The second D level of four bosons on a centre of charge 11, from its neighbours in Z

Four identical spinless bosons of unit mass and charge −1 move around a fixed charge Z = 11. In the continuum and in atomic units, H = Σᵢ(pᵢ²/2 − 11/rᵢ) + Σᵢ<ⱼ 1/rᵢⱼ. The sector D has L = 2 and even parity, with multiplets at E₁ ≤ E₂ ≤ …. Separate calculations give lower bounds on Y = E₁ + E₂ for two other values of the attracting charge Z, and for each two orthonormal trial states whose sums have kinetic energy at most T, ⟨Σ1/rᵢ⟩ at least A and repulsion at most B:
Z | Y ≥ | T | A | B
10 | −268.3717 | 268.3599 | 57.4655 | 37.9357
18 | −925.6507 | 925.6364 | 106.8537 | 72.0955
For Z = 11 it's also known that −165.2578 ≤ E₁ ≤ −165.2268.
What do these prove about E₂ at Z = 11, with no new integrals?

Bounds are rounded outwards (lower ones down, upper ones up), with square roots rounded up, and Y/Z² and levels without repulsion down. Gaps come from the printed bounds.

E₂ isn't a minimum over states, but by Ky Fan's principle Y is a minimum over orthonormal pairs (in one component of each multiplet), so each row gives an upper bound T − 11A + B. Shrinking all lengths by s makes that s²T − s(11A − B), whose least value is −(11A − B)²/(4T).
From Z = 10: 11A − B = 594.1848, so Y ≤ −325.8249 as it stands, and Y ≤ −328.9012 at s ≈ 1.1071.
From Z = 18: 11A − B = 1103.2952, so Y ≤ −177.6588 as it stands, and Y ≤ −328.7630 at s ≈ 0.5960.

Without repulsion the sector begins with 1s³3d at −188.2223; 1s³4d at −185.2813, so Y ≥ −(889/288)Z² ≥ −373.5035. Gaps below are measured from −328.9012, relative to the 44.6023 between these two.

1. In lengths 1/Z, H/Z² has a unit attracting charge and a positive repulsion of strength 1/Z. So Y/Z² can only rise as Z falls, and Y ≥ (11/18)² × (−925.6507) ≥ −345.6906, a gap of 38%.
2. A minimum of linear functions of Z is concave, and lies above its chords. As 11 = (7/8)·10 + (1/8)·18, Y ≥ (7/8)(−268.3717) + (1/8)(−925.6507) ≥ −350.5316, a gap of 48%. Even −(889/288)Z² alone would lose (889/288) × 1 × 7 = 21.6 to this chord, against the 21.6 lost here.
3. Likewise Y/Z² is concave in 1/Z. As 1/11 = (35/44)/10 + (9/44)/18, Y ≥ 121[(35/44)(−2.6837170) + (9/44)(−2.8569467)] ≥ −329.0172, a gap of 0.26%.
4. By the dilation above, √(−Y) is a maximum of the linear functions (ZA − B)/(2√T), so it's convex in Z. Then √(−Y) ≤ (7/8) × 16.382055 + (1/8) × 30.424509, and Y ≥ −328.9639, a gap of 0.14%.
5. Its slope never exceeds the limit √(889/288), so Z = 10 alone gives √(−Y) ≤ 16.382055 + 1 × 1.756931, and Y ≥ −329.0229, a gap of 0.27%.

Thus −328.9639 ≤ Y ≤ −328.9012, by step 4. Subtracting the opposite bounds on E₁ gives −163.7371 ≤ E₂ ≤ −163.6434, and E₂ − E₁ ≥ 1.4897. Uncertified, an interpolation of separate variational energies at Z = 4, 6, 10 and 18 gives Y ≈ −328.9120, and step 4 with those energies as inputs gives −328.9512. So of the gap of 0.0627, about 0.0108 is in the borrowed trial states, 0.0392 in the chord and 0.0127 in the given lower bounds.